Relaxation rate of a kinetically constrained three-state chain

In equilibrium the sites of an infinite chain independently hold 0, 1 or 2, with probabilities 1/6, 1/2 and 1/3. Site i is redrawn at rate 1 in the surroundings 0·0, 0·1, 0·2, 1·0, 1·1, 1·2, 2·0, 2·1 (the dot is site i), and is frozen otherwise. Bound the generator's gap Δ.

All bounds are rounded outwards (lower ones down, upper ones up). The percentage width comes from the printed bounds.

Minus the generator is H = Σhᵢ, where hᵢ = g(1 − average over site i), and the rate g depends on the context, which is written with a dot for that site. A site with 1 on its right is always mobile, so that string can spread to free any site, and only constants are invariant.

On 2 free sites (in parentheses) between fixed ones, the slowest blocks of H are
0(00,01,02,10,11,12,20,21,22)2 (and 3 more with this spectrum): [[10,−3,−2,−3,0,0,−2,0,0], [−1,8,−2,0,−3,0,0,−2,0], [−1,−3,9,0,0,−3,0,0,−2], [−1,0,0,8,−3,−2,−2,0,0], [0,−1,0,−1,6,−2,0,−2,0], [0,0,−1,−1,−3,7,0,0,−2], [−1,0,0,−3,0,0,4,0,0], [0,−1,0,0,−3,0,0,4,0], [0,0,−1,0,0,−3,0,0,4]]/6, characteristic polynomial x(x − 1)²(x − 2)²(3x² − 6x + 2)², eigenvalues 0, (3 − √3)/3 (×2), 1 (×2), (3 + √3)/3 (×2), 2 (×2)
2(00,01,02,10,11,12,20,21)2: [[10,−3,−2,−3,0,0,−2,0], [−1,8,−2,0,−3,0,0,−2], [−1,−3,4,0,0,0,0,0], [−1,0,0,8,−3,−2,−2,0], [0,−1,0,−1,6,−2,0,−2], [0,0,0,−1,−3,4,0,0], [−1,0,0,−3,0,0,4,0], [0,−1,0,0,−3,0,0,4]]/6, characteristic polynomial x(3x − 2)(3x − 4)(x − 2)(3x² − 6x + 2)², eigenvalues 0, (3 − √3)/3 (×2), 2/3, 4/3, (3 + √3)/3 (×2), …

A short certificate, checked exactly, is M = 0.2{h₁,h₂} + 0.6{h₂,h₃} + 0.2{h₃,h₄} + 0.5{h₁,h₃} + 0.5{h₂,h₄} + {h₁,h₄} + ΣᵢΣ_P aᵢ(P) Pᵢ ≥ 0, where h = ΣP, with one projector P for each context:
context | a₁, a₂, a₃, a₄ | 1 − Σa
0·0, 0·1, 1·0, 1·1 | 0.05, 0.4, 0.4, 0.08 | 0.07
0·2 | 0.09, 0.35, 0.4, 0.09 | 0.07
1·2 | 0.09, 0.37, 0.39, 0.08 | 0.07
2·0, 2·1 | 0.08, 0.39, 0.37, 0.09 | 0.07
The anticommutators have total weight 1 at each distance up to 3, as in H², and farther terms commute and have products ≥ 0. So the translates of M add up to at most H² − 0.07H, and Δ ≥ 0.07.

Upper bounds. A test function Σₓe^(ikx)uₓ gives Δ ≤ f/S, its Dirichlet form over its variance, per site. Below, [w] is 1 where the string w occurs and 0 elsewhere. For u = [222] at k = 0, f sums probability × rate × |change|² over one direction of each move that contributes: 0(2→0)22 1/162 × 1/6 × 1; 0(2→1)22 1/162 × 1/2 × 1; 1(2→0)22 1/54 × 1/6 × 1; 1(2→1)22 1/54 × 1/2 × 1; 22(2→0)0 1/162 × 1/6 × 1; 22(2→0)1 1/54 × 1/6 × 1; 22(2→1)0 1/162 × 1/2 × 1; 22(2→1)1 1/54 × 1/2 × 1. S is the Fourier sum of the covariances at all distances. The best few distinct bounds from each length of string, with k the best multiple of π/2 or π/3 for each u:
u | mean | covariance at distance 0, 1, … | k | S | f | Δ ≤
[0] | 1/6 | 5/36 | 0 | 5/36 | 10/81 | 8/9
[12] | 1/6 | 5/36, −1/36 | π | 7/36 | 2/9 | 8/7
[22] | 1/9 | 8/81, 2/81 | 0 | 4/27 | 8/81 | 2/3
[121] | 1/12 | 11/144, −1/144, 1/144 | π | 5/48 | 1/9 | 16/15
[222] | 1/27 | 26/729, 8/729, 2/729 | 0 | 46/729 | 8/243 | 12/23
Optimizing u on 1, 2, 3, 4, 5 sites (2, 6, 18, 54, 162 parameters, 0.2 s) gives Δ ≤ 8/9, 2/3, 0.457, 0.382, 0.338 at k = 0.

Lower bounds. Let εₘ be the least nonzero level of m consecutive terms with the worst fixed boundary. Terms more than 1 apart commute, so their products are ≥ 0, and ‖h‖ ≤ 1. Squaring the block and adding its translates, as Knabe did, then gives Δ ≥ (mεₘ − 1)/(m − 1), which no length below makes positive. Gosset and Mozgunov's weights j(m + 1 − j) on the terms give (35/32)(ε₅ − 1/7) at m = 5. More flexibly, a semidefinite program makes Σᵢⱼhᵢhⱼ/(m − |i − j|) − γΣhᵢ/m + Y⊗1 − 1⊗Y ≥ 0 on the block, where Y acts on the excited states of m − 1 terms, within each class of strings that they connect. Over all translates Y cancels and only distant products are missing, so H² ≥ γH and Δ ≥ γ.
m | largest matrix | εₘ ≥ | that boundary | Gosset–Mozgunov | unknowns in Y | γ | seconds
2 | 9 | 0.4226 | 0…2 | none | 24 | fails (≈ −0.14) | 0.02
3 | 27 | 0.2859 | 0…2 | none | 316 | 0.0797 | 0.1
4 | 81 | 0.2237 | 0…2 | 0.0282 | 3133 | 0.106 | 7
5 | 243 | 0.1902 | 0…2 | 0.0517 | – | not run | 0.2

What mattered at m = 3. Each version of that inequality is limited by a worst block state (uncertified), whose products at distance 0, 1, … add up to about the best γ, in units of its energy. With Y = 0 it has 24, 52, 24% of its energy on successive terms (averaged over degenerate states), whereas Y forces equal shares.
version | % of its energy in the leading contexts | products by distance | γ
Y = 0 | 1·2: 32, 2·1: 32, 0·2: 14, 2·0: 14, the rest: 8 | 1.000, −1.078, 0.031 | none
no products beyond distance 1 | 1·2: 35, 2·1: 35, 0·2: 11, 2·0: 11, the rest: 8 | 1.000, −1.022 | none
full | 1·2: 35, 2·1: 35, 0·2: 12, 2·0: 12, the rest: 7 (100% in all before rounding) | 1.0000, −0.9355, 0.0152 | 0.0797

So 0.106 ≤ Δ ≤ 0.338, a width of 69% of the upper bound.